Order of two Bloch levels at Γ in a hexagonal lattice with space group P3̄1m

A particle in the infinite continuum has H = −∇² + V, with

V = 0.1 C₁ + 0.05 C₂
C₁ = cos x + cos y + cos(x − y)
C₂ = cos(2x − y + z) + cos(x − 2y − z) + cos(x + y − z)

The coordinates are the phases bᵢ·r of the cell's reciprocal basis, so ∇² = ∂x² + ∂x∂y + ∂y² + 0.25∂z², with energies in units of ħ²b₁²/2m. Reciprocal vectors G = (h, j, l) have integer entries, and |G|² = h² + hj + j² + 0.25l².

At Bloch vector k = (0, 0, 0), sector A is even under (x, y, z) → (−x, −x + y, z) and (−x + y, y, −z). Sector B is even under (−x, −x + y, z), and odd under (−x + y, y, −z). Bound their lowest levels, E_A and E_B, and Δ = E_B − E_A.

Bounds are rounded outwards (lower ones down, upper ones up), and each term in a sum's upper bound is rounded up. Percentages and bounds on Δ come from the printed numbers.

Term by term V ≥ −(0.1×3 + 0.05×3) = −0.45, and subdividing the cell proves V ≥ v = −0.301.

Sector A has symmetrized waves of kinetic energy 0, 0.25, 1, …, of which three are needed.

function | kinetic energy t | mean square
f₁ = 1 | 0 | 1
f₂ = cos x + cos y + cos(x − y) | 1 | 3/2
f₃ = cos(2x − y + z) + cos(x − 2y − z) + cos(x + y − z) | 3.25 | 3/2

C₁f₁ = f₂
C₂f₁ = f₃
Vf₁ = 0.1 f₂ + 0.05 f₃

So f₁ has energy θ = 0, and squared couplings (after normalization) w₂ = 0.1²×(3/2) = 0.015 and w₃ = 0.05²×(3/2) = 0.00375. Orthogonal to f₁, H ≥ t + v ≥ 0.25 − 0.301 = −0.051. By the Schur complement, any E below −0.051 with Σ w/(t + v − E) ≤ θ − E is a lower bound. At E = −0.052 the sum is 0.015/0.751 + 0.00375/3.001 ≤ 0.0200 + 0.0013 = 0.0213, and θ − E = 0.052, so E_A ≥ −0.052. Temple's inequality gives nothing from f₁, since −0.051, the bound on the sector's second level, doesn't exceed θ. V averages 0.1 in f₂, so f₁ + u f₂ has energy (0.3 u + 1.65 u²)/(1 + 1.5 u²), and u = −0.09 gives E_A ≤ −0.013.

Sector B starts at t = 0.25, 1, 1.25, …, of which four are needed.

function | t | mean square
g₁ = sin z | 0.25 | 1/2
g₂ = [cos x + cos y + cos(x − y)] sin z | 1.25 | 3/4
g₃ = sin(2x − y) − sin(x − 2y) − sin(x + y) | 3 | 3/2
g₄ = sin(2x − y + 2z) − sin(x − 2y − 2z) − sin(x + y − 2z) | 4 | 3/2

C₁g₁ = g₂
C₂g₁ = −(1/2) g₃ + (1/2) g₄
Vg₁ = 0.1 g₂ − 0.025 g₃ + 0.025 g₄

Here θ = 0.25, and w₂ = 0.1²×(3/2) = 0.015, w₃ = 0.025²×3 = 0.001875 and w₄ = 0.025²×3 = 0.001875. E must stay below 1 − 0.301 = 0.699. At E = 0.227 the sum is 0.015/0.722 + 0.001875/2.472 + 0.001875/3.472 ≤ 0.0208 + 0.0008 + 0.0006 = 0.0222, and θ − E = 0.023, so E_B ≥ 0.227. Temple's inequality, with variance Σw = 0.01875, gives 0.25 − 0.01875/0.449 ≥ 0.208. V averages 0.1 in g₂, so g₁ + u g₂ has energy (0.25 + 0.3 u + 2.025 u²)/(1 + 1.5 u²), and u = −0.09 gives E_B ≤ 0.237.

So far 0.24 ≤ Δ ≤ 0.289, which already puts A lower. Now let P project on a sector's n functions of least kinetic energy, listed above or not. Ritz's upper bound ignores the rest. Schur's lower bound keeps the couplings to them, but lowers V to −0.301 among them. Aronszajn's lowers W = V + 0.301 ≥ 0 to WP(PWP)⁻¹PW, and also bounds the second level, which Temple's inequality needs.

sector | n | Ritz (upper) | Schur | Aronszajn | Temple | (upper − best lower)/splitting | time
A | 1 | 0.000 | −0.052 | −0.052 | no bound | 21% | 4 ms
A | 4 | −0.0134 | −0.0148 | −0.0148 | −0.0296 | 0.56% | 4 ms
A | 11 | −0.014667 | −0.014685 | −0.014685 | −0.014984 | 0.0072% | 5 ms
A | 25 | −0.0146797 | −0.0146837 | −0.0146837 | −0.0147901 | 0.0016% | 5 ms
B | 1 | 0.250 | 0.227 | 0.229 | 0.208 | 8.4% | 4 ms
B | 3 | 0.2366 | 0.2351 | 0.2351 | 0.2312 | 0.60% | 4 ms
B | 9 | 0.23582 | 0.23526 | 0.23527 | 0.23325 | 0.22% | 4 ms
B | 22 | 0.2353124 | 0.2353105 | 0.2353105 | 0.2352942 | 0.00076% | 5 ms

Hence 0.2499902 ≤ Δ ≤ 0.2499961, and A is lower. Among all the levels at this k (uncertified), E_A is band 1.

First-order perturbation theory gives Δ = 0.25. Second order gives 0 − 0.015/1 − 0.00375/3.25 ≈ −0.01615 for A, which is provably too low, by about 0.59% of |Δ|. For B it gives 0.25 − 0.015/1 − 0.001875/2.75 − 0.001875/3.75 ≈ 0.23382, which is provably too low, by about 0.60% of |Δ|.

Against E_B ≈ 0.2353107 (from a more precise calculation), at n = 9 the Ritz value, 0.2358184, is 0.0005077 too high and the Schur bound, 0.2352687, is 0.0000420 too low. The omitted part of the state has mean kinetic energy 4.02 and mean potential −0.02 (uncertified), where the bound assumes −0.301. Giving every omitted function the least of their kinetic energies, 4, makes the Schur bound 0.2352645, which multiplies its error by 1.1. Using the floor −0.45 instead makes the Schur bound 0.2352440, which multiplies its error by 1.6.